A sum of squares for an Anderson impurity model on a graph of six sites and nine bonds

The operator cᵢσ removes an electron of spin σ, with nᵢσ = c†ᵢσcᵢσ and nᵢ = nᵢ↑ + nᵢ↓. Summing over both spins, over all sites and over the bonds 1–2, 1–3, 1–4, 2–3, 2–4, 3–4, 4–5, 4–6, 5–6, H = −Σ t(c†ᵢσcⱼσ + h.c.) + Σ U nᵢ↑nᵢ↓ + Σ ε nᵢ. There are N particles. Enclose the lowest eigenvalue E₀ for
  (a) t = 1 on 1–4, 2–4, 3–4 and 3 elsewhere; U = 6 on site 4 and 0 elsewhere; ε = −1 on site 4 and 0 elsewhere; N = 6
  (b) t = −1; U = 6 on site 4 and 0 elsewhere; ε = −3 on site 4 and 0 elsewhere; N = 6

Bounds are rounded outwards (lower ones down, upper ones up). Percentages come from the rounded numbers as printed.

(a) The aim is to write the energy as a constant plus squares A†A, whose means cannot be negative. H is unchanged by complex conjugation, ↑ ↔ ↓ and the site permutations (1 2 3), (1 2) and (5 6). Average the ground state over the group that these generate, and write ≃ between operators that then have equal means. Then H ≃ −2n₄↑ − 36c†₁↑c₂↑ − 12c†₁↑c₄↑ − 24c†₄↑c₅↑ − 12c†₅↑c₆↑ + 6n₄↑n₄↓. Take
  A₁ = 3c†₁↑ + 3c†₂↑ + 3c†₃↑ + c†₄↑
    A₁†A₁ = 28 − 9n₁↑ − 9n₂↑ − 9n₃↑ − n₄↑ − (9c†₁↑c₂↑ + 9c†₁↑c₃↑ + 3c†₁↑c₄↑ + 9c†₂↑c₃↑ + 3c†₂↑c₄↑ + 3c†₃↑c₄↑ + h.c.) ≃ 28 − 27n₁↑ − n₄↑ − 54c†₁↑c₂↑ − 18c†₁↑c₄↑
  A₂ = 6c†₄↑ + 6c†₅↑ + 6c†₆↑ − n₄↓c†₄↑
    A₂†A₂ = 108 − 36n₄↑ − 11n₄↓ − 36n₅↑ − 36n₆↑ + 11n₄↑n₄↓ − (36c†₄↑c₅↑ + 36c†₄↑c₆↑ + 36c†₅↑c₆↑ − 6n₄↓c†₄↑c₅↑ − 6n₄↓c†₄↑c₆↑ + h.c.) ≃ 108 − 47n₄↑ − 72n₅↑ − 144c†₄↑c₅↑ − 72c†₅↑c₆↑ + 11n₄↑n₄↓ + 24n₄↑c†₄↓c₅↓
  A₃ = c†₄↑c₆↑ + c†₄↓c₆↓ − 4n₄↑n₄↓
    A₃†A₃ = n₆↑ + n₆↓ + 16n₄↑n₄↓ − n₄↑n₆↑ − n₄↓n₆↓ − (4n₄↑c†₄↓c₆↓ + 4n₄↓c†₄↑c₆↑ + c†₄↑c†₆↓c₆↑c₄↓ + h.c.) ≃ 2n₅↑ + 16n₄↑n₄↓ − 2n₄↑n₅↑ − 16n₄↑c†₄↓c₅↓ − 2c†₄↑c†₅↓c₅↑c₄↓
  (Σn − 6) ≃ −6 + 6n₁↑ + 2n₄↑ + 4n₅↑, whose mean is 0
Let W = 8A₁†A₁ + 2A₂†A₂ + 3A₃†A₃ + 36(Σn − 6), and compare it with the energy term by term:
operator | coefficient in W | in 12H
c†₁↑c₂↑ | 8·(−54) = −432 | −432
c†₁↑c₄↑ | 8·(−18) = −144 | −144
c†₄↑c₅↑ | 2·(−144) = −288 | −288
c†₅↑c₆↑ | 2·(−72) = −144 | −144
n₄↑n₄↓ | 2·11 + 3·16 = 70 | 72
n₄↑ | 8·(−1) + 2·(−47) + 36·2 = −30 | −24
n₁↑ | 8·(−27) + 36·6 = 0 | 0
n₅↑ | 2·(−72) + 3·2 + 36·4 = 6 | 0
n₄↑c†₄↓c₅↓ | 2·24 + 3·(−16) = 0 | 0
n₄↑n₅↑ | 3·(−2) = −6 | 0
c†₄↑c†₅↓c₅↑c₄↓ | 3·(−2) = −6 | 0
1 | 8·28 + 2·108 + 36·(−6) = 224 | 0
So 12H ≃ W − 224 + 6n₄↑ − 6n₅↑ + 2n₄↑n₄↓ + 6n₄↑n₅↑ + 6c†₄↑c†₅↓c₅↑c₄↓. As ⟨W⟩ ≥ 0 and products of n's have means in [0, 1] and the other terms in [−½, ½], E₀ ≥ (−224 − 6 − 3)/12 = −233/12 ≥ −19.4167.

For an upper bound, take the product (unnormalized; a ket lists its sites' occupations 0, ↑, ↓ or 2, and its own creation operators stand in the order of those sites, ↑ before ↓):
  |220⟩ + |2↑↓⟩ − |2↓↑⟩ + |202⟩ on sites 1, 2 and 3, with ⟨c†₁↑c₂↑⟩ = ⟨c†₁↓c₂↓⟩ = ⟨c†₁↑c₃↑⟩ = ⟨c†₁↓c₃↓⟩ = 0, ⟨c†₂↑c₃↑⟩ = ⟨c†₂↓c₃↓⟩ = 1/2
  3|200⟩ + 4|↑↓0⟩ + 4|↑0↓⟩ − 4|↓↑0⟩ − 4|↓0↑⟩ + 4|020⟩ + 4|0↑↓⟩ − 4|0↓↑⟩ + 4|002⟩ on sites 4, 5 and 6, with ⟨c†₄↑c₅↑⟩ = ⟨c†₄↓c₅↓⟩ = ⟨c†₄↑c₆↑⟩ = ⟨c†₄↓c₆↓⟩ = 44/137, ⟨c†₅↑c₆↑⟩ = ⟨c†₅↓c₆↓⟩ = 48/137, ⟨n₄↑n₄↓⟩ = 9/137, ⟨n₄↑⟩ = ⟨n₄↓⟩ = 41/137
The blocks are created one after another. Between two of them, hopping has mean 0, and densities are independent. This gives −12·(1/2) − 24·(44/137) − 12·(48/137) = −2454/137 from the hopping, 6·(9/137) = 54/137 from the interaction and −2·(41/137) = −82/137 from the site terms. So ⟨H⟩ = −2482/137 ≤ −18.1167.

Hence −19.4167 ≤ E₀ ≤ −18.1167, a gap of 7.3% of the energy that the trial state gains by hopping (17.912). Numerically (uncertified) E₀ ≈ −18.5506, so the lower bound has 67% of the slack.

(b) Average as before. Then H ≃ −6n₄↑ + 12c†₁↑c₂↑ + 12c†₁↑c₄↑ + 8c†₄↑c₅↑ + 4c†₅↑c₆↑ + 6n₄↑n₄↓. Take
  A₁ = 3c₄↑ + 4c₅↑ + 4c₆↑ + 2n₄↓c₄↑
    A₁†A₁ = 9n₄↑ + 16n₅↑ + 16n₆↑ + 16n₄↑n₄↓ + (12c†₄↑c₅↑ + 12c†₄↑c₆↑ + 16c†₅↑c₆↑ + 8n₄↓c†₄↑c₅↑ + 8n₄↓c†₄↑c₆↑ + h.c.) ≃ 9n₄↑ + 32n₅↑ + 48c†₄↑c₅↑ + 32c†₅↑c₆↑ + 16n₄↑n₄↓ + 32n₄↑c†₄↓c₅↓
  A₂ = c₁↑ + c₂↑ + c₃↑ + c₄↑
    A₂†A₂ = n₁↑ + n₂↑ + n₃↑ + n₄↑ + (c†₁↑c₂↑ + c†₁↑c₃↑ + c†₁↑c₄↑ + c†₂↑c₃↑ + c†₂↑c₄↑ + c†₃↑c₄↑ + h.c.) ≃ 3n₁↑ + n₄↑ + 6c†₁↑c₂↑ + 6c†₁↑c₄↑
  A₃ = n₄↑ − 3n₅↓ − 3c†₅↓c₆↓ (a G condition, as squares of one-body operators are called)
    A₃†A₃ = n₄↑ + 9n₅↓ + 9n₆↓ − 6n₄↑n₅↓ − 9n₅↓n₆↓ + (9c†₅↓c₆↓ − 3n₄↑c†₅↓c₆↓ + h.c.) ≃ n₄↑ + 18n₅↑ + 18c†₅↑c₆↑ − 6n₄↑n₅↓ − 9n₅↑n₆↑ − 6n₄↑c†₅↓c₆↓
  A₄ = 4c†₄↑c†₄↓ − c†₄↑c†₅↓ − c†₄↑c†₆↓ (a Q condition, as squares of pairs c†c† are called)
    A₄†A₄ = 18 − 18n₄↑ − 16n₄↓ − n₅↓ − n₆↓ + 16n₄↑n₄↓ + n₄↑n₅↓ + n₄↑n₆↓ + (4c†₄↓c₅↓ + 4c†₄↓c₆↓ − c†₅↓c₆↓ − 4n₄↑c†₄↓c₅↓ − 4n₄↑c†₄↓c₆↓ + n₄↑c†₅↓c₆↓ + h.c.) ≃ 18 − 34n₄↑ − 2n₅↑ + 16c†₄↑c₅↑ − 2c†₅↑c₆↑ + 16n₄↑n₄↓ + 2n₄↑n₅↓ − 16n₄↑c†₄↓c₅↓ + 2n₄↑c†₅↓c₆↓
  (Σn − 6) ≃ −6 + 6n₁↑ + 2n₄↑ + 4n₅↑, whose mean is 0
Let W = 3A₁†A₁ + 60A₂†A₂ + 2A₃†A₃ + 6A₄†A₄ − 30(Σn − 6):
operator | in W | in 30H
c†₁↑c₂↑ | 60·6 = 360 | 360
c†₁↑c₄↑ | 60·6 = 360 | 360
c†₄↑c₅↑ | 3·48 + 6·16 = 240 | 240
c†₅↑c₆↑ | 3·32 + 2·18 + 6·(−2) = 120 | 120
n₄↑n₄↓ | 3·16 + 6·16 = 144 | 180
n₄↑ | 3·9 + 60 + 2 + 6·(−34) − 30·2 = −175 | −180
n₅↑ | 3·32 + 2·18 + 6·(−2) − 30·4 = 0 | 0
n₄↑c†₄↓c₅↓ | 3·32 + 6·(−16) = 0 | 0
n₁↑ | 60·3 − 30·6 = 0 | 0
n₄↑n₅↓ | 2·(−6) + 6·2 = 0 | 0
n₄↑c†₅↓c₆↓ | 2·(−6) + 6·2 = 0 | 0
n₅↑n₆↑ | 2·(−9) = −18 | 0
1 | 6·18 − 30·(−6) = 288 | 0
So 30H ≃ W − 288 − 5n₄↑ + 36n₄↑n₄↓ + 18n₅↑n₆↑. Thus E₀ ≥ (−288 − 5)/30 = −293/30 ≥ −9.7667.

For an upper bound, take the product:
  |22↑0⟩ − 2|220↑⟩ + |2↑20⟩ + 2|2↑↓↑⟩ − 2|2↓↑↑⟩ − 2|202↑⟩ + |↑220⟩ + 2|↑2↓↑⟩ + 2|↑↓2↑⟩ − 2|↓2↑↑⟩ − 2|↓↑2↑⟩ − 2|022↑⟩ on sites 1, 2, 3 and 4, with ⟨c†₁↑c₂↑⟩ = ⟨c†₁↑c₃↑⟩ = ⟨c†₂↑c₃↑⟩ = −4/13, ⟨c†₁↓c₂↓⟩ = ⟨c†₁↓c₃↓⟩ = ⟨c†₂↓c₃↓⟩ = −1/3, ⟨c†₁↑c₄↑⟩ = ⟨c†₂↑c₄↑⟩ = ⟨c†₃↑c₄↑⟩ = −2/13, ⟨c†₁↓c₄↓⟩ = ⟨c†₂↓c₄↓⟩ = ⟨c†₃↓c₄↓⟩ = ⟨n₄↑n₄↓⟩ = ⟨n₄↓⟩ = 0, ⟨n₄↑⟩ = 12/13
  |↑0⟩ − |0↑⟩ on sites 5 and 6, with ⟨c†₅↑c₆↑⟩ = −1/2, ⟨c†₅↓c₆↓⟩ = 0
This gives 6·(−4/13) + 6·(−1/3) + 6·(−2/13) + 2·(−1/2) = −75/13 from the hopping, 0 from the interaction and −3·(12/13) = −36/13 from the site terms. So ⟨H⟩ = −111/13 ≤ −8.5384.

Hence −9.7667 ≤ E₀ ≤ −8.5384, a gap of 21% of the energy that the trial state gains by hopping (5.769). Numerically E₀ ≈ −8.9142, so the lower bound has 69% of the slack.